Weighted Anderson clusters for a spin-½ Heisenberg strip with four sites, one triangle and one square per cell

Each cell n ∈ ℤ has spins aₙ, bₙ, cₙ and dₙ of length ½ (ħ = 1), and

H = Σₙ [aₙ·bₙ + aₙ·dₙ + bₙ·cₙ + bₙ·dₙ + cₙ·bₙ₊₁ + dₙ·aₙ₊₁ + dₙ·cₙ₊₁].

Bound the ground-state energy per cell, e, by sharing each coupling among its copies in a finite cluster, equally and then optimally.

Gaps come from the printed, rounded bounds.

If the translates of K add up to H, then e is at least K's lowest level. All bounds are verified and rounded outwards. On the consecutive sites c₁, d₁, a₂, b₂, c₂, d₂ (written c₁…d₂), equal shares give

K = a₂·b₂ + a₂·d₂ + b₂·c₂ + b₂·d₂ + c₁·b₂ + d₁·a₂ + d₁·c₂.

The sectors of K begin at −2.4833 for total spin 0 (5 multiplets), −2.291 for 1 (9), −0.884 for 2 (5) and 1.75 for 3 (1). So e ≥ −2.484.

On a₁…c₂, equal shares give

K = (1/2) (a₁·b₁ + a₂·b₂ + b₁·c₁ + b₂·c₂) + a₁·d₁ + b₁·d₁ + c₁·b₂ + d₁·a₂ + d₁·c₂.

The sectors of K begin at −2.339 for total spin ½ (14 multiplets), −2.201 for 3/2 (14), −0.802 for 5/2 (6) and 1.75 for 7/2 (1). So e ≥ −2.339.

The lowest multiplet has ⟨a₁·b₁⟩ = −0.54 and ⟨a₂·b₂⟩ = −0.32; ⟨b₁·c₁⟩ = −0.41 and ⟨b₂·c₂⟩ = −0.32. To first order, moving part of a positive coupling to a copy with a higher mean raises the level. Optimizing and rounding gives

K = 0.38 a₁·b₁ + 0.62 a₂·b₂ + a₁·d₁ + 0.34 b₁·c₁ + 0.66 b₂·c₂ + b₁·d₁ + c₁·b₂ + d₁·a₂ + d₁·c₂.

The sectors of K begin at −2.3035 for total spin ½, −2.3033 for 3/2, −0.816 for 5/2 and 1.75 for 7/2. So e ≥ −2.304.

Matrix-product states of bond dimension χ give e ≤ −1.723 (χ = 2), −2.054 (χ = 4), −2.114 (χ = 8) and −2.122 (χ = 16 to 48). For 12 of the 29 clusters tried, picked by their results, the table has the lower bound with equal shares, that level's total spin, and the bound with optimized shares. A gap is the distance to −2.122 as a fraction of |e| ≈ 2.122.

cluster | spins | states | equal shares | total spin | gap | optimized | gap | time
c₁…d₂ | 6 | 64 | −2.484 | 0 | 17% | −2.484 | 17% | 0.02 s
a₁…c₂ | 7 | 128 | −2.339 | ½ | 10% | −2.304 | 8.6% | 0.03 s
d₁…c₃ | 8 | 256 | −2.275 | 1 | 7.2% | −2.249 | 6.0% | 0.05 s
d₁…d₃ | 9 | 512 | −2.264 | ½ | 6.7% | −2.201 | 3.7% | 0.08 s
c₁…d₃ | 10 | 1024 | −2.299 | 0 | 8.3% | −2.197 | 3.5% | 0.1 s
d₁…b₄ | 11 | 2048 | −2.255 | ½ | 6.3% | −2.171 | 2.3% | 0.2 s
a₁…d₃ | 12 | 4096 | −2.314 | 0 | 9.0% | −2.165 | 2.0% | 0.4 s
b₁…a₄ | 12 | 4096 | −2.374 | 0 | 12% | −2.196 | 3.5% | 0.4 s
c₁…b₄ | 12 | 4096 | −2.326 | 0 | 9.6% | −2.171 | 2.3% | 0.3 s
d₁…c₄ | 12 | 4096 | −2.205 | 1 | 3.9% | −2.160 | 1.8% | 0.3 s
d₁…d₄ | 13 | 8192 | −2.207 | ½ | 4.0% | −2.153 | 1.5% | 0.5 s
c₁…d₄ | 14 | 16384 | −2.234 | 0 | 5.3% | −2.152 | 1.4% | 2 s

So −2.152 ≤ e ≤ −2.122. The lower bound comes from the row c₁…d₄, by a separate certificate that is not printed. Optimized, d₁…d₃ already beats the −2.205 of twelve spins with equal shares. The cluster b₁…a₄, which cuts a₁·b₁, a₁·d₁, c₀·b₁, d₀·c₁ on the left and a₄·b₄, a₄·d₄, c₃·b₄, d₃·c₄ on the right, leaves an optimized gap of 0.074, which is 1.9 times the 0.038 of d₁…c₄, which cuts a₁·d₁, b₁·d₁, c₁·b₂ on the left and a₄·d₄, b₄·d₄, c₄·b₅ on the right.

On c₁…d₄, the rounded shares below, listed from left to right, prove e ≥ −2.153. This cluster's −2.152 in the table above uses the shares before rounding. At the optimum, some state of the lowest level gives all copies of a term one mean. The means are uncertified.

term | copies' means at equal shares | new shares | common mean at the optimum | trial state
aₙ·bₙ | −0.23, −0.32, −0.23 | 0.2, 0.55, 0.25 | −0.383 | −0.439
aₙ·dₙ | −0.30, −0.33, −0.59 | 0.44, 0.44, 0.12 | −0.238 | −0.156
bₙ·cₙ | −0.25, −0.35, −0.46 | 0.25, 0.61, 0.14 | −0.424 | −0.462
bₙ·dₙ | 0.03, 0.09, 0.16 | 0.42, 0.48, 0.1 | 0.072 | 0.058
cₙ·bₙ₊₁ | −0.63, −0.42, −0.37 | 0.03, 0.46, 0.51 | −0.306 | −0.214
dₙ·aₙ₊₁ | −0.49, −0.42, −0.30 | 0.2, 0.64, 0.16 | −0.463 | −0.477
dₙ·cₙ₊₁ | −0.42, −0.40, −0.48 | 0.25, 0.68, 0.07 | −0.411 | −0.433

Periodic rings have the uncertified energies per cell −2.2047 for 2 cells (below [−2.152, −2.122]), −2.1431 for 3 (inside) and −2.1309 for 4 (inside).

With coupling J on dₙ·cₙ₊₁, the cluster a₁…c₂ has these rounded best shares. The upper bounds use χ ≤ 16.

J | equal-share bound | shares of aₙ·bₙ | bₙ·cₙ | e ≥ | e ≤
0.25 | −2.112 | 0.42, 0.58 | 0.3, 0.7 | −2.100 | −1.881
0.5 | −2.157 | 0.4, 0.6 | 0.36, 0.64 | −2.137 | −1.940
1.5 | −2.607 | 0.35, 0.65 | 0.3, 0.7 | −2.556 | −2.366
2 | −2.920 | 0.3, 0.7 | 0.25, 0.75 | −2.848 | −2.651